Ground-state phase diagram of the 3-state Potts model on the stretched triangular lattice

The infinite stretched triangular lattice consists of the integer points (x, y) with x + y even, with metric R² = x² + 5y². Each site has one of 3 colours s, and H = Σ J δ(sᵢ, sⱼ), counting each pair once, with couplings labelled by symmetry class.

class | R² | example | pairs per site
1 | 4 | (0,0) to (2,0) | 1
2 | 6 | (0,0) to (1,1) | 2
6 | 24 | (0,0) to (2,2) | 2

Bound the ground-state energy per site, E₀, for all real J₁, J₂ and J₆.

With spatial averages P = ⟨δ(sᵢ, sⱼ)⟩, the energy per site is E = J₁P₁ + 2J₂P₂ + 2J₆P₆. An inequality that holds in every state of a small cluster can be averaged over all the cluster's symmetry images. That makes it a linear constraint on these moments in any configuration, periodic or not. Below, a, b, c, … are the values on a cluster's sites, in order, and brackets give the classes of their pairs.

On the straight row a (0,0), b (1,1), c (2,2) [ab, bc in class 2; ac in 6], weights 1, −1, 1 give ⟨Σ N²⟩ = 3 − 4P₂ + 2P₆ ≥ 1, or L₁ = 1 − 2P₂ + P₆ ≥ 0. Here N is the total weight of the sites of one colour, and 3 integers with a given sum have the least Σ N² when as equal as possible.
On the triangle a (0,0), b (2,0), c (1,1) [ab in 1; ac, bc in 2], weights 1, 1, −1 give ⟨Σ N²⟩ = 3 + 2P₁ − 4P₂ ≥ 1, or L₂ = 1 + P₁ − 2P₂ ≥ 0.
On a (0,0), b (2,0), c (−1,1), d (1,1), e (0,2), with [ab] for δ(a, b), add these lines, whose means follow the arrows:
  [ab] + [cd] → 2P₁
  [ac] + [ad] + [ce] + [de] → 4P₂
  −[be] → −P₆
Over 3⁵ states the least sum is 0, so L₃ = 2P₁ + 4P₂ − P₆ ≥ 0.

These, with the obvious P₁ ≥ 0, 1 − P₁ ≥ 0, P₂ ≥ 0, P₆ ≥ 0 and 1 − P₆ ≥ 0, enclose a polytope with 9 vertices. As E is linear, its least value at a vertex bounds E₀ from below.

vertex | k with Lₖ = 0 | P₁ | P₂ | P₆ | E
I | 1, 2 | 1 | 1 | 1 | J₁ + 2J₂ + 2J₆
II | – | 1 | 0 | 1 | J₁ + 2J₆
III | 2 | 0 | 1/2 | 1 | J₂ + 2J₆
IV | – | 1 | 0 | 0 | J₁
V | 3 | 0 | 0 | 0 | 0
VI | 1 | 1 | 1/2 | 0 | J₁ + J₂
VII | 3 | 1/2 | 0 | 1 | (J₁ + 4J₆)/2
VIII | 1, 2 | 0 | 1/2 | 0 | J₂
IX | 3 | 0 | 1/4 | 1 | (J₂ + 4J₆)/2

Periodic structures realize these:
I: colour 1 everywhere.
II: colour 1 where x ≡ 0 mod 2; otherwise colour 2 (2-site cell).
III: colour 1 where x − y ≡ 0 mod 4; otherwise colour 2 (2-site cell).
IV: colour 1 where y ≡ 0 mod 3; colour 2 for 2; otherwise colour 3 (3-site cell).
V: colour 1 where x ≡ 0 mod 3; colour 2 for 2; otherwise colour 3 (3-site cell).
VI: colour 1 where y ≡ 0, 1 mod 4; otherwise colour 2 (4-site cell).
VII: colour 1 at (0,0); colour 2 at (0,2); otherwise colour 3, with periods (4,0), (2,2) (4-site cell).
VIII: colour 1 where x ≡ 0, 1 mod 4; otherwise colour 2 (4-site cell).
IX: colour 1 at (0,0); colour 2 at (1,3); otherwise colour 3, with periods (4,0), (2,2) (4-site cell).

As all 9 are realized, the bound is always exact. A realized vertex is a ground state wherever no adjacent vertex (in brackets) is lower, for example:
III: J₁ + J₂ ≥ 0 (I), J₆ ≤ 0 (VIII), J₂ ≤ 0 (IX).
IV: J₆ ≥ 0 (II), J₁ ≤ 0 (V), J₂ ≥ 0 (VI).
V: J₁ ≥ 0 (IV), J₁ + 4J₆ ≥ 0 (VII), J₂ ≥ 0 (VIII), J₂ + 4J₆ ≥ 0 (IX).
VI: J₂ + 2J₆ ≥ 0 (I), J₂ ≤ 0 (IV), J₁ ≤ 0 (VIII).
VII: J₁ ≥ 0 (II), J₁ + 4J₆ ≤ 0 (V), J₂ ≥ J₁ (IX).
VIII: J₁ + J₂ + 2J₆ ≥ 0 (I), J₆ ≥ 0 (III), J₂ ≤ 0 (V), J₁ ≥ 0 (VI).
IX: J₂ ≥ 0 (III), J₂ + 4J₆ ≤ 0 (V), J₁ ≥ J₂ (VII).

The last table starts from the box in which each moment has its own range, and admits the Lₖ by cluster size. It counts the region's vertices and those that a structure realizes. The searches whose results were kept took 0.1 s, with candidate clusters and inequalities already listed.

inequalities | vertices | realized | relative volume
none | 8 | 4 | 1.55
up to 3 sites | 8 | 7 | 1.03
up to 5 sites | 9 | 9 | 1.00